Raising a lower bound with many small moment matrices: 8 electrons in 6 orbitals of formyl chloride with the three bonds at C each 32° out of plane

Formyl chloride (CHClO, SMILES O=CCl), with the three bonds at C each 32° out of plane. Bond lengths in Å: O–C 1.18; C–Cl 1.74. We keep 8 electrons in 6 atom-centred combinations of RHF/cc-pVDZ orbitals, and freeze the other 24. They are 1 = sp(O), 2 = sp(C→Cl), 3 = sp(Cl→C), 4 = p(O), 5 = sp(C), 6 = p(Cl).

Let a_p and b_p remove an up and a down electron from orbital p, and E_pq = a_p†a_q + b_p†b_q. Then H = Σ h_pq E_pq + ½ Σ (pq|rs) (E_pq E_rs − δ_qr E_ps) is defined by these rounded integrals, with h_pq = h_qp and (pq|rs) = (qp|rs) = (rs|pq). Any others are set to zero. That can drop small repulsion integrals, apart from their mean field, which we add to h. With that and the rounding, this H is only a model of the active space. Energies are in millihartree.
h11 = −3808, h22 = −3144, h33 = −3116, h44 = −3513, h55 = −2904, h66 = −2787, h12 = 58, h13 = −11, h14 = 31, h15 = 4, h16 = 10, h23 = −380, h24 = 32, h25 = −14, h26 = 44, h34 = 38, h35 = 82, h36 = 61, h45 = −148, h46 = −32, h56 = −20
(11|11) = 896, (11|22) = 336, (11|33) = 244, (11|44) = 740, (11|55) = 325, (11|66) = 220, (22|22) = 747, (22|33) = 422, (22|44) = 379, (22|55) = 591, (22|66) = 317, (33|33) = 636, (33|44) = 270, (33|55) = 324, (33|66) = 501, (44|44) = 799, (44|55) = 378, (44|66) = 239, (55|55) = 660, (55|66) = 262, (66|66) = 530
(12|12) = 9, (14|14) = 107, (15|15) = 4, (23|23) = 17, (24|24) = 3, (25|25) = 48, (35|35) = 4, (36|36) = 43, (45|45) = 7
(11|12) = 8, (11|13) = 10, (11|16) = −9, (11|23) = −10, (11|24) = −3, (11|25) = −8, (11|26) = −9, (11|34) = −4, (11|36) = −15, (11|45) = −20, (22|12) = −13, (22|13) = −4, (22|16) = 3, (22|23) = 26, (22|24) = 6, (22|25) = 7, (22|26) = −7, (22|35) = −3, (22|36) = −4, (22|45) = −12, (22|46) = 3, (22|56) = 4, (33|12) = −11, (33|13) = −9, (33|14) = −8, (33|15) = 3, (33|16) = 8, (33|23) = 38, (33|24) = 5, (33|25) = −4, (33|26) = −5, (33|34) = −5, (33|35) = −20, (33|45) = −3, (33|56) = 4, (44|13) = 7, (44|14) = −4, (44|16) = −5, (44|23) = −8, (44|24) = −4, (44|25) = −12, (44|26) = −10, (44|34) = −5, (44|36) = −16, (44|45) = −10, (44|56) = 3, (55|12) = −4, (55|14) = 7, (55|15) = −9, (55|25) = 7, (55|26) = −3, (55|35) = 9, (55|36) = −4, (55|45) = −10, (66|12) = −8, (66|13) = −4, (66|14) = −9, (66|16) = 8, (66|23) = 11, (66|24) = 3, (66|26) = −3, (66|34) = −5, (66|35) = −14
(12|13) = −3, (12|23) = −3, (14|15) = −11, (14|24) = −3, (14|25) = 3, (14|34) = 3, (15|25) = −3, (23|35) = −3, (24|25) = −3, (25|35) = −3, (25|45) = −3

E₀ is the lowest energy of this finite-basis H for 8 electrons with total spin 0. ⟨H⟩ is linear in the moments γ_pq = ⟨E_pq⟩ and Γ(pq|rs) = ⟨E_pq E_rs⟩ − δ_qr γ_ps, the spin-free one- and two-electron reduced density matrices (RDMs). As H is real, we can take the state to be real, with γ_pq = γ_qp and Γ(pq|rs) = Γ(rs|pq) = Γ(qp|sr). Minimizing ⟨H⟩ over all values of the moments that meet a chosen set of necessary conditions is a semidefinite program, and gives a lower bound (the variational 2-RDM method, or bootstrap).

Our operators are the excitations E_pq, the triplet excitations M_pq = √6 b_p†a_q, the singlet pairs S_pq = b_q a_p + b_p a_q, the triplet pairs T_pq = √6 a_q a_p, the hole pairs S† and T†, and c_p = √2 a_p and c†. The square roots only clear fractions. Averaging a state over all directions of its spin leaves γ and Γ unchanged, so we always do so, for trial states too. Then γ and Γ determine the averages of our operators' products. Normal ordering gives
⟨M_pq†M_rs⟩ = 3δ_pr γ_qs − Γ(qp|rs) − 2Γ(qs|rp)

The N-representability conditions that we impose are:
- Sum rules, two for the number of electrons and one for the total spin: Σ γ_pp = 8, Σ_r Γ(pq|rr) = 7γ_pq and Σ_r Γ(pr|rq) = −2γ_pq.
- Box bounds: 0 ≤ γ_pp ≤ 2, 0 ≤ Γ(pp|qq) ≤ 4, and any other γ is within ±1 and Γ within ±2.
- ⟨A†A⟩ ≥ 0 for each single operator A above.
- The square O†O has ⟨O†O⟩ ≥ 0 for every real combination O of the operators in a chosen basis, so that their moment matrix ⟨A†B⟩ is positive semidefinite. It has a block for each type of operator, and the constant 1 counts as type E. Complete blocks give the P (S, T), Q (S†, T†) and G (E, M) conditions.

This H is small enough to diagonalize, so we do that first. To make a trial state, we take the main kets of the exact lowest state, and optimize and round their amplitudes. This trial state, which we don't normalize, gives an upper bound. In its kets, pq creates the singlet pair a_p†b_q† + a_q†b_p†, and pp creates a_p†b_p†.
ψ = 50|11 33 45 66⟩ + 48|11 23 45 66⟩ + 36|11 23 44 66⟩ + 34|11 33 44 66⟩ + 31|11 22 45 66⟩ + 31|11 33 55 66⟩ + 27|11 22 44 66⟩ + 27|11 23 55 66⟩ + 16|11 22 55 66⟩ + 4|11 24 33 66⟩ + 4|11 35 44 66⟩ − 3|11 22 34 66⟩ − 3|11 33 44 56⟩ − 3|33 44 55 66⟩ − 2|11 23 44 56⟩ + 2|11 25 34 66⟩ + 2|11 25 44 66⟩ + 2|11 33 46 55⟩ − 2|11 34 55 66⟩ − 2|12 33 44 66⟩ − 2|12 33 45 66⟩ − 2|23 44 55 66⟩ − |11 22 44 56⟩ + |11 23 46 55⟩ + |11 25 33 66⟩ + |13 22 44 66⟩ + |13 22 45 66⟩ − |22 44 55 66⟩
Its energy is U ≈ −16308.528, and its correlation energy, counted from the determinant of its most occupied natural orbitals, is 51. The orbitals hold 2.00, 0.82, 1.19, 1.08, 0.92 and 2.00 electrons, each rounded separately. By the gap we mean U minus the lower bound, and by a gain or loss a rise or fall of the lower bound. We also solve with complete blocks beforehand, and use that bound and E₀ to judge our progress and decide when to stop.

We start with these operators in the basis:
Complete blocks: S, S†, T, T†
The bound is then −16345.3.

Small matrices are cheaper than large ones, so instead of enlarging that basis we now choose small sets of operators of one type, and require each set's own moment matrix to be positive semidefinite. Sets may overlap. A step can start a new set, extend one, or merge two, and its cost is the number of new entries below the diagonal. At each step we look for moves that would rule out the current minimizer, and shortlist them by cheap estimates that use ψ. We try each candidate by solving again, and keep the one that gains most for its cost. Those that we show or work through are picked afterwards: the best of each sort of move, and a random sample of the others. Choices are made before rounding, and ties or very near ties are broken arbitrarily. Gains, losses and computed bounds follow from the rounded gaps, so a very small gain or loss shows as zero. Moments, matrix entries, weights and other diagnostics are each rounded from unrounded values, so they can disagree in the last digits, or show as zero when small. Numbers are computed in floating point unless they are called proved. Proved bounds are rounded outwards, and the windows between them come from the printed numbers, as do percentages. By the minimizer we mean the optimal moments, taken near their analytic centre if they aren't unique.

The dual solution is a certificate: it writes ⟨H⟩ as the bound plus nonnegative terms, such as weighted squares. A term's slack is its value in ψ, so the slacks add up to the gap and show where the bound, or ψ, falls short. In a tight certificate, an operator's square can therefore have a large weight only if the operator nearly annihilates ψ. A certificate's split into squares isn't unique, so squares that we quote in different places can come from different splits.

Step 1. The gap is 36.8. We try 18 candidates, and show 4.
Terms with most slack, taking at most one from each block: the square of T34† + 0.86 T25† + 0.77 T35† + 0.52 T24† + … with weight 32 has 13; the square of S33† + 0.96 S23† + 0.57 S22† + 0.27 S66† + … with weight 72 has 8.
The off-diagonal moments that lower the minimizer's energy most, relative to ψ, are γ46 = 0.08 (0.04 in ψ; coefficient −64 in ⟨H⟩, counting every term with this moment), γ45 = 0.918 (0.912 in ψ; coefficient −296 in ⟨H⟩), Γ(23|66) = 1.84 (1.92 in ψ; coefficient 22 in ⟨H⟩) and Γ(23|23) = 0.29 (0.39 in ψ; coefficient 17 in ⟨H⟩).
candidate | a violated O | ⟨O†O⟩ | in ψ | cost | gain
start {E32, E33, E55} | E33 − 0.7 E55 − 0.6 E32 | −0.28 | 0.18 | 3 | 14.4
start {M22, M32} | M32 + 0.5 M22 | −0.060 | 0.055 | 1 | 1.6
start {M22, M33} | M22 + M33 | −0.090 | 0.021 | 1 | 1.3
start {M23, M32} | M32 + 0.6 M23 | −0.059 | 0.025 | 1 | 1.2
We start {E32, E33, E55}.

Step 2. The gap is 22.39. We try 18 candidates, and show 6.
candidate | a violated O | ⟨O†O⟩ | in ψ | cost | gain
add E54 to {E32, E33, E55} | E55 − 0.9 E33 + 0.6 E32 − 0.4 E54 | −0.080 | 0.10 | 3 | 3.90
start {M32, M33} | M32 − 0.6 M33 | −0.070 | 0.018 | 1 | 2.50
start {M32, M33, M45} | M32 − 0.6 M33 − 0.2 M45 | −0.092 | 0.057 | 3 | 2.74
start {M32, M45, M55} | M45 + 0.6 M55 − 0.2 M32 | −0.092 | 0.046 | 3 | 2.53
start {M44, M54} | M54 + 0.8 M44 | −0.066 | 0.029 | 1 | 0.98
start {M45, M54} | M45 + 0.8 M54 | −0.055 | 0.030 | 1 | 0.55
We start {M32, M33}.

Step 3. The gap is 19.89. We try 19 candidates, and show 7.
Slack in each block or other part of the certificate, leaving out any that rounds to zero: E 7.1, M 0.9, S 2.2, S† 6.5, T† 3.2.
Terms with most slack: the square of E33 − 0.79 E32 − 0.45 E55 with weight 104 has 7; the square of S25† + 0.98 S55† − 0.76 S44† + 0.75 S23† + … with weight 21 has 2.2; the square of T34† + 0.76 T13† − 0.65 T14† − 0.63 T36† + … with weight 16 has 1.8.
Off the diagonal, the energy is lowered most by γ12 = −0.08 (−0.03 in ψ; coefficient 116 in ⟨H⟩), γ26 = −0.05 (0.00 in ψ; coefficient 88 in ⟨H⟩) and Γ(36|44) = 0.12 (0.00 in ψ; coefficient −32 in ⟨H⟩).
candidate | a violated O | ⟨O†O⟩ | in ψ | cost | gain
add E22 to {E32, E33, E55} | E33 − 0.8 E32 − 0.4 E55 − 0.1 E22 | −0.0075 | 0.075 | 3 | 0.70
add E25 to {E32, E33, E55} | E33 − 0.8 E32 − 0.45 E55 − 0.1 E25 | −0.0086 | 0.064 | 3 | 0.61
add E31 to {E32, E33, E55} | E33 − 0.8 E32 − 0.4 E55 − 0.11 E31 | −0.0081 | 0.062 | 3 | 0.57
add E54 to {E32, E33, E55} | E33 − E55 − 0.7 E32 + 0.4 E54 | −0.081 | 0.095 | 3 | 3.34
add M25 to {M32, M33} | M32 − 0.6 M33 + 0.1 M25 | −0.014 | 0.022 | 2 | 0.54
start {M22, M32} | M32 + 0.6 M22 | −0.023 | 0.015 | 1 | 0.58
start {M45, M55} | M45 + 0.6 M55 | −0.039 | 0.0062 | 1 | 0.86
We add E54 to {E32, E33, E55}.

Step 4. The gap is 16.55. We try 19 candidates, and show 6.
The minimizer has Γ(22|33) = 0.64 (0.57 in ψ). For A = M32 and B = M22,
⟨A†A⟩ = 3γ22 − 2Γ(22|33) − Γ(23|32) = 0.672
⟨A†B⟩ = −3Γ(22|23) = −1.121, ⟨B†B⟩ = 3γ22 − 3Γ(22|22) = 1.804
So O = A + 0.6B has ⟨O†O⟩ = −0.024, against 0.015 in ψ.
candidate | a violated O | ⟨O†O⟩ | in ψ | cost | gain
add E21 to {E32, E33, E54, E55} | E33 − 0.8 E32 − 0.7 E55 + 0.26 E54 + 0.1 E21 | −0.0081 | 0.054 | 4 | 0.48
add E22 to {E32, E33, E54, E55} | E33 − 0.8 E32 − 0.6 E55 + 0.2 E54 − 0.1 E22 | −0.0051 | 0.061 | 4 | 0.46
add M22 to {M32, M33} | M32 + 0.6 M22 | −0.024 | 0.015 | 2 | 1.04
start {M22, M32} | M32 + 0.6 M22 | −0.024 | 0.015 | 1 | 0.85
start {M23, M33, M43} | M23 + M33 − 0.1 M43 | −0.040 | 0.016 | 3 | 0.75
start {M25, M44, M54} | M54 + 0.8 M44 + 0.1 M25 | −0.028 | 0.021 | 3 | 0.49
We start {M22, M32}.

Step 5. The gap is 15.70. We try 24 candidates, and show 5.
The minimizer has Γ(22|33) = 0.62 (0.57 in ψ). For A = M32, B = M22 and C = M42,
⟨A†A⟩ = 3γ22 − 2Γ(22|33) − Γ(23|32) = 0.7090
⟨A†B⟩ = −3Γ(22|23) = −1.1218, ⟨B†B⟩ = 3γ22 − 3Γ(22|22) = 1.775
⟨A†C⟩ = −2Γ(22|34) − Γ(23|42) = 0.100, ⟨B†C⟩ = −3Γ(22|24) = −0.022, ⟨C†C⟩ = 3γ22 − 2Γ(22|44) − Γ(24|42) = 0.99
So O = A + 0.63B − 0.1C has ⟨O†O⟩ = −0.0073, against 0.013 in ψ.
candidate | a violated O | ⟨O†O⟩ | in ψ | cost | gain
merge {M32, M33} and {M22, M32} | M32 + 0.32 M22 − 0.3 M33 | −0.0023 | 0.011 | 1 | 0.19
add E25 to {E32, E33, E54, E55} | E33 − 0.8 E32 − 0.7 E55 + 0.25 E54 − 0.1 E25 | −0.0084 | 0.047 | 4 | 0.50
add M42 to {M22, M32} | M32 + 0.63 M22 − 0.1 M42 | −0.0073 | 0.013 | 2 | 0.33
start {M45, M55} | M45 + 0.6 M55 | −0.020 | 0.0062 | 1 | 0.38
start {M45, M55, M62} | M45 + 0.7 M62 + 0.6 M55 | −0.047 | 0.0077 | 3 | 0.43
We start {M45, M55}.

Step 6. The gap is 15.32. We try 24 candidates, and show 8.
candidate | a violated O | ⟨O†O⟩ | in ψ | cost | gain
merge {M32, M33} and {M22, M32} | M32 + 0.32 M22 − 0.3 M33 | −0.0030 | 0.011 | 1 | 0.22
add E25 to {E32, E33, E54, E55} | E33 − 0.8 E32 − 0.7 E55 + 0.24 E54 − 0.1 E25 | −0.011 | 0.049 | 4 | 0.67
add E31 to {E32, E33, E54, E55} | E33 − 0.8 E32 − 0.7 E55 + 0.26 E54 − 0.1 E31 | −0.011 | 0.051 | 4 | 0.55
add M33 to {M22, M32} | M32 + 0.32 M22 − 0.3 M33 | −0.0030 | 0.011 | 2 | 0.22
add M42 to {M22, M32} | M32 + 0.63 M22 − 0.1 M42 | −0.0051 | 0.013 | 2 | 0.23
add M63 to {M45, M55} | M45 + 0.6 M55 − 0.4 M63 | −0.0074 | 0.0062 | 2 | 0.04
start {E12, E13, E44} | E13 − 0.9 E12 − 0.14 E44 | −0.010 | 0.012 | 3 | 0.20
start {M44, M54, M64} | M64 + 0.9 M54 + 0.74 M44 | −0.031 | 0.018 | 3 | 0.11
We merge {M32, M33} and {M22, M32}.

Step 7. The gap is 15.10. We try 22 candidates, and show 5.
candidate | a violated O | ⟨O†O⟩ | in ψ | cost | gain
merge {M45, M55} and {M22, M32, M33} | M32 − M45 − 0.6 M55 + 0.3 M22 − 0.3 M33 | −0.039 | 0.028 | 6 | 0.27
add E14 to {E32, E33, E54, E55} | E14 − 0.74 E33 + 0.6 E32 + 0.3 E55 | −0.013 | 0.032 | 4 | 0.45
add E25 to {E32, E33, E54, E55} | E33 − 0.8 E32 − 0.7 E55 + 0.23 E54 − 0.1 E25 | −0.0092 | 0.051 | 4 | 0.59
add M62 to {M45, M55} | M45 + M62 + 0.6 M55 | −0.025 | 0.0088 | 2 | 0.04
start {M44, M54, M64} | M64 + 0.8 M54 + 0.7 M44 | −0.025 | 0.020 | 3 | 0.11
We add E25 to {E32, E33, E54, E55}.

Step 8. The gap is 14.51. We try 23 candidates, and show 8.
Slack by part: E 4.5, M 0.8, S 2.4, S† 4.3, T† 2.5.
Terms with most slack: the square of E33 − 0.79 E32 − 0.67 E55 + 0.23 E54 + … with weight 95 has 4.5; the square of S23† + 0.89 S22† + 0.69 S66† + 0.68 S11† + … with weight 35 has 1.7.
Off the diagonal, the energy is lowered most by γ12 = −0.07 (−0.03 in ψ; coefficient 116 in ⟨H⟩), γ46 = 0.08 (0.04 in ψ; coefficient −64 in ⟨H⟩) and γ26 = −0.028 (0.001 in ψ; coefficient 88 in ⟨H⟩).
candidate | a violated O | ⟨O†O⟩ | in ψ | cost | gain
merge {M45, M55} and {M22, M32, M33} | M32 − M45 − 0.6 M55 + 0.4 M22 − 0.3 M33 | −0.036 | 0.015 | 6 | 0.24
add E31 to {E25, E32, E33, E54, E55} | E33 − 0.8 E32 − 0.7 E55 + 0.24 E54 − 0.1 E31 | −0.0082 | 0.054 | 5 | 0.58
add E41 to {E25, E32, E33, E54, E55} | E33 − 0.8 E32 − 0.66 E55 + 0.2 E54 − 0.1 E41 − 0.08 E25 | −0.0049 | 0.058 | 5 | 0.27
add E45 to {E25, E32, E33, E54, E55} | E33 − 0.72 E55 − 0.7 E32 + 0.24 E54 − 0.1 E45 − 0.08 E25 | −0.0031 | 0.044 | 5 | 0.31
add E65 to {E25, E32, E33, E54, E55} | E65 + 0.7 E33 − 0.52 E55 − 0.42 E32 + 0.17 E54 | −0.010 | 0.038 | 5 | 0.19
add M35 to {M22, M32, M33} | M32 − 0.63 M33 − 0.1 M35 | −0.0087 | 0.013 | 3 | 0.22
start {M15, M41} | M15 + 0.06 M41 | −0.0028 | 0.0044 | 1 | 0.06
start {M44, M54, M64} | M64 + 0.9 M54 + 0.8 M44 | −0.022 | 0.030 | 3 | 0.08
We add E31 to {E25, E32, E33, E54, E55}.

Step 9. The gap is 13.93. We try 24 candidates, and show 8.
candidate | a violated O | ⟨O†O⟩ | in ψ | cost | gain
merge {M45, M55} and {M22, M32, M33} | M32 − M45 − 0.6 M55 + 0.4 M22 − 0.3 M33 | −0.030 | 0.015 | 6 | 0.24
add E23 to {E25, E31, E32, E33, E54, E55} | (no short one found with round coefficients and a sizeable violation) | – | – | 6 | 0.27
add E34 to {E25, E31, E32, E33, E54, E55} | E25 + E34 − 0.7 E33 + 0.6 E32 + 0.3 E55 | −0.017 | 0.073 | 6 | 0.29
add E65 to {E25, E31, E32, E33, E54, E55} | E65 + 0.6 E33 − 0.46 E55 − 0.4 E32 + 0.15 E54 | −0.0064 | 0.020 | 6 | 0.18
add M15 to {M22, M32, M33} | M32 + 0.9 M15 − 0.6 M33 | −0.011 | 0.019 | 3 | 0.11
add M25 to {M22, M32, M33} | M32 − 0.6 M33 + 0.08 M25 | −0.0071 | 0.018 | 3 | 0.22
start {M11, M21} | M11 − 0.05 M21 | −0.0022 | 0.0024 | 1 | 0.06
start {M32, M33, M35} | M32 − 0.6 M33 − 0.1 M35 | −0.0066 | 0.018 | 3 | 0.09
We add M25 to {M22, M32, M33}.

Step 10. The gap is 13.71. We try 24 candidates, and show 6.
The minimizer has Γ(22|33) = 0.61 (0.57 in ψ). For A = M32, B = M33 and C = M31,
⟨A†A⟩ = 3γ22 − 2Γ(22|33) − Γ(23|32) = 0.7025
⟨A†B⟩ = 3γ23 − 3Γ(23|33) = 1.1099, ⟨B†B⟩ = 3γ33 − 3Γ(33|33) = 1.7713
⟨A†C⟩ = 3γ12 − 2Γ(12|33) − Γ(13|32) = −0.113, ⟨B†C⟩ = 3γ13 − 3Γ(13|33) = 0.068, ⟨C†C⟩ = 3γ11 − 2Γ(11|33) − Γ(13|31) = 2.46
So O = A − 0.63B + 0.06C has ⟨O†O⟩ = −0.0028, against 0.016 in ψ.
candidate | a violated O | ⟨O†O⟩ | in ψ | cost | gain
merge {M45, M55} and {M22, M25, M32, M33} | M45 − 0.9 M32 + 0.6 M55 − 0.4 M22 + 0.2 M33 + 0.01 M25 | −0.023 | 0.015 | 8 | 0.37
add E45 to {E25, E31, E32, E33, E54, E55} | E33 − 0.74 E32 − 0.66 E55 + 0.21 E54 − 0.1 E25 − 0.07 E45 | −0.00079 | 0.040 | 6 | 0.31
add M63 to {M45, M55} | M45 + 0.6 M55 − 0.4 M63 | −0.0081 | 0.0062 | 2 | 0.04
add M21 to {M22, M25, M32, M33} | M32 − 0.63 M33 + 0.06 M25 − 0.05 M21 | −0.0076 | 0.014 | 4 | 0.24
add M31 to {M22, M25, M32, M33} | M32 − 0.6 M33 + 0.06 M25 + 0.06 M31 | −0.0069 | 0.019 | 4 | 0.27
start {M11, M21} | M11 − 0.05 M21 | −0.0017 | 0.0024 | 1 | 0.03
We add M31 to {M22, M25, M32, M33}.

Step 11. The gap is 13.44. We try 22 candidates, and show 8.
The minimizer has Γ(11|13) = 0.044 (0.030 in ψ; coefficient 20 in ⟨H⟩). For A = M11 and B = M31,
⟨A†A⟩ = 3γ11 − 3Γ(11|11) = 0.0048
⟨A†B⟩ = −3Γ(11|13) = −0.133, ⟨B†B⟩ = 3γ11 − 2Γ(11|33) − Γ(13|31) = 2.47
So O = A + 0.05B has ⟨O†O⟩ = −0.0023, against 0.00094 in ψ.
candidate | a violated O | ⟨O†O⟩ | in ψ | cost | gain
merge {M45, M55} and {M22, M25, M31, M32, M33} | M32 − 0.34 M33 + 0.3 M22 + 0.04 M25 − 0.04 M55 + 0.03 M31 | −0.0026 | 0.0089 | 10 | 0.40
add E14 to {E25, E31, E32, E33, E54, E55} | E14 − 0.6 E33 + 0.5 E32 + 0.2 E55 | −0.0083 | 0.018 | 6 | 0.25
add E34 to {E25, E31, E32, E33, E54, E55} | E25 + E34 − 0.7 E33 + 0.6 E32 + 0.3 E55 | −0.018 | 0.073 | 6 | 0.31
add E45 to {E25, E31, E32, E33, E54, E55} | (no short one found with round coefficients and a sizeable violation) | – | – | 6 | 0.30
add M33 to {M45, M55} | M45 + 0.58 M55 + 0.04 M33 | −0.0034 | 0.0054 | 2 | 0.11
add M65 to {M45, M55} | M45 + 0.9 M65 + 0.5 M55 | −0.022 | 0.011 | 2 | 0.09
add M55 to {M22, M25, M31, M32, M33} | M32 + 0.63 M22 − 0.04 M55 | −0.0017 | 0.010 | 5 | 0.20
start {M11, M31} | M11 + 0.05 M31 | −0.0023 | 0.00094 | 1 | 0.05
We add M33 to {M45, M55}.

Step 12. The gap is 13.33. We try 22 candidates, and show 7.
candidate | a violated O | ⟨O†O⟩ | in ψ | cost | gain
add E23 to {E25, E31, E32, E33, E54, E55} | (no short one found with round coefficients and a sizeable violation) | – | – | 6 | 0.24
add E24 to {E25, E31, E32, E33, E54, E55} | E33 − 0.8 E32 − 0.6 E55 − 0.4 E25 + 0.3 E24 + 0.2 E54 | −0.0052 | 0.048 | 6 | 0.33
add E36 to {E25, E31, E32, E33, E54, E55} | E33 − 0.8 E32 − 0.63 E55 + 0.2 E54 − 0.1 E25 − 0.1 E36 | −0.0031 | 0.054 | 6 | 0.16
add M23 to {M33, M45, M55} | M45 + 0.8 M23 + 0.8 M33 + 0.6 M55 | −0.067 | 0.015 | 3 | 0.23
add M32 to {M33, M45, M55} | M45 − 0.7 M32 + 0.6 M55 + 0.5 M33 | −0.011 | 0.011 | 3 | 0.02
add M62 to {M33, M45, M55} | M45 + M62 + 0.6 M55 | −0.030 | 0.0088 | 3 | 0.05
start {M11, M31} | M11 + 0.05 M31 | −0.0022 | 0.00094 | 1 | 0.06
We add M23 to {M33, M45, M55}.

Step 13. The gap is 13.10. We try 21 candidates, and show 7.
The minimizer has Γ(22|33) = 0.61 (0.57 in ψ). For A = M32, B = M22 and C = M44,
⟨A†A⟩ = 3γ22 − 2Γ(22|33) − Γ(23|32) = 0.70906
⟨A†B⟩ = −3Γ(22|23) = −1.11848, ⟨B†B⟩ = 3γ22 − 3Γ(22|22) = 1.7692
⟨A†C⟩ = −Γ(23|44) − 2Γ(24|43) = −0.0164, ⟨B†C⟩ = −Γ(22|44) − 2Γ(24|42) = −0.087, ⟨C†C⟩ = 3γ44 − 3Γ(44|44) = 2.06
So O = A + 0.63B + 0.03C has ⟨O†O⟩ = −0.00045, against 0.0091 in ψ.
candidate | a violated O | ⟨O†O⟩ | in ψ | cost | gain
merge {M22, M25, M31, M32, M33} and {M23, M33, M45, M55} | M45 + 0.7 M32 + 0.6 M55 + 0.4 M23 | −0.023 | 0.012 | 12 | 0.52
add E15 to {E25, E31, E32, E33, E54, E55} | E15 + 0.5 E33 − 0.4 E55 − 0.37 E32 + 0.14 E54 | −0.0067 | 0.021 | 6 | 0.10
add E24 to {E25, E31, E32, E33, E54, E55} | E33 − 0.8 E32 − 0.6 E55 − 0.4 E25 + 0.3 E24 + 0.2 E54 | −0.0061 | 0.048 | 6 | 0.29
add E45 to {E25, E31, E32, E33, E54, E55} | E33 − 0.74 E32 − 0.65 E55 + 0.2 E54 − 0.1 E25 − 0.09 E45 | −0.0021 | 0.038 | 6 | 0.44
add M44 to {M22, M25, M31, M32, M33} | M32 − 0.63 M33 + 0.06 M25 + 0.04 M31 + 0.03 M44 | −0.0017 | 0.010 | 5 | 0.16
add M55 to {M22, M25, M31, M32, M33} | M32 − 0.63 M33 + 0.06 M25 + 0.04 M31 − 0.04 M55 | −0.0019 | 0.011 | 5 | 0.19
start {M11, M31} | M11 + 0.05 M31 | −0.0023 | 0.00094 | 1 | 0.06
We add E45 to {E25, E31, E32, E33, E54, E55}.

Steps 14 to 28, showing only what we keep:
step | gap | choice | cost | gain
14 | 12.66 | add E44 to {E25, E31, E32, E33, E45, E54, E55} | 7 | 2.89
15 | 9.77 | add E23 to {E25, E31, E32, E33, E44, E45, E54, E55} | 8 | 1.46
16 | 8.31 | add E22 to {E23, E25, E31, E32, E33, E44, E45, E54, E55} | 9 | 1.84
17 | 6.47 | start {M11, M21} | 1 | 0.09
18 | 6.38 | add M45 to {M22, M25, M31, M32, M33} | 5 | 0.38
19 | 6.00 | add E41 to {E22, E23, E25, E31, E32, E33, E44, E45, E54, E55} | 10 | 0.71
20 | 5.29 | add E46 to {E22, E23, E25, E31, E32, E33, E41, E44, E45, E54, E55} | 11 | 0.37
21 | 4.92 | add E42 to {E22, E23, E25, E31, E32, E33, E41, E44, E45, E46, E54, E55} | 12 | 0.25
22 | 4.67 | add M12 to {M11, M21} | 2 | 0.04
23 | 4.63 | add M23 to {M22, M25, M31, M32, M33, M45} | 6 | 0.09
24 | 4.54 | start {E43, E52, E53} | 3 | 0.04
25 | 4.50 | merge {M23, M33, M45, M55} and {M22, M23, M25, M31, M32, M33, M45} | 4 | 0.09
26 | 4.41 | add E42 to {E43, E52, E53} | 3 | 0.05
27 | 4.36 | merge {E22, E23, E25, E31, E32, E33, E41, E42, E44, E45, E46, E54, E55} and {E42, E43, E52, E53} | 36 | 0.33
28 | 4.03 | add E34 to {E22, E23, E25, E31, E32, E33, E41, E42, E43, E44, E45, E46, E52, E53, E54, E55} | 16 | 0.36

We stop here to keep the program small. We end with 3 sets and 167 entries, for which the bound is −16312.20 and the gap is 3.67:
set | loss if removed
E22, E23, E25, E31, E32, E33, E34, E41, E42, E43, E44, E45, E46, E52, E53, E54, E55 | 31.0
M11, M12, M21 | 0.17
M22, M23, M25, M31, M32, M33, M45, M55 | 1.03
Merging all the sets of each type would take 191 entries and leave a gap of 3.56.

Completing every block, which gives all of P, Q and G, would leave a gap of 2.394. Adding the T1 and T2 conditions as well, ⟨O†O + OO†⟩ ≥ 0 for every cubic O, would leave 1.159.

The sum-of-squares certificate for the conditions that we chose, rounded to rational numbers and verified in exact arithmetic, proves E₀ ≥ −16312.21. These are some of its main squares:
weight | operator | slack
155 | E44 − 0.55 E45 − 0.44 E55 + 0.41 E54 + … | 0.28
136 | E33 − 0.87 E32 − 0.67 E22 + 0.54 E23 + … | 0.24
38 | M32 + 0.58 M22 − 0.46 M33 − 0.37 M23 + … | 0.20
22 | E52 + 0.67 E22 − 0.65 E55 − 0.45 E34 + … | 0.42
20 | S22 − 0.77 S23 + 0.5 S55 + 0.38 S24 + … | 0.18
12 | M45 + 0.6 M55 + 0.57 M23 − 0.52 M22 + … | 0.07
The operator E44 − 1.1 E45 takes an electron from the antibonding combination of p(O) and sp(C), φ4 − 1.1φ5 (where φ_p is orbital p), which holds only 0.09 electrons. So its square averages to only 0.27 in ψ, against 1.5 for E44 alone.
The operator E33 − 1.2 E32 takes an electron from the antibonding combination of sp(Cl→C) and sp(C→Cl), φ3 − 1.2φ2, which holds only 0.02 electrons. So its square averages to only 0.059 in ψ, against 1.8 for E33 alone.
The operator M32 + 0.8 M22 puts an electron into the bonding combination of sp(Cl→C) and sp(C→Cl), φ3 + 0.8φ2, which already holds 1.98 electrons. So its square averages to only 0.036 in ψ, against 0.76 for M32 alone.

With the trial state, we have proved −16312.21 ≤ E₀ ≤ −16308.52, a window of 3.69, or 7.2% of ψ's correlation energy. Our earlier diagonalization gave E₀ ≈ −16309.68, so the lower bound is off by 2.53 and the upper by 1.16.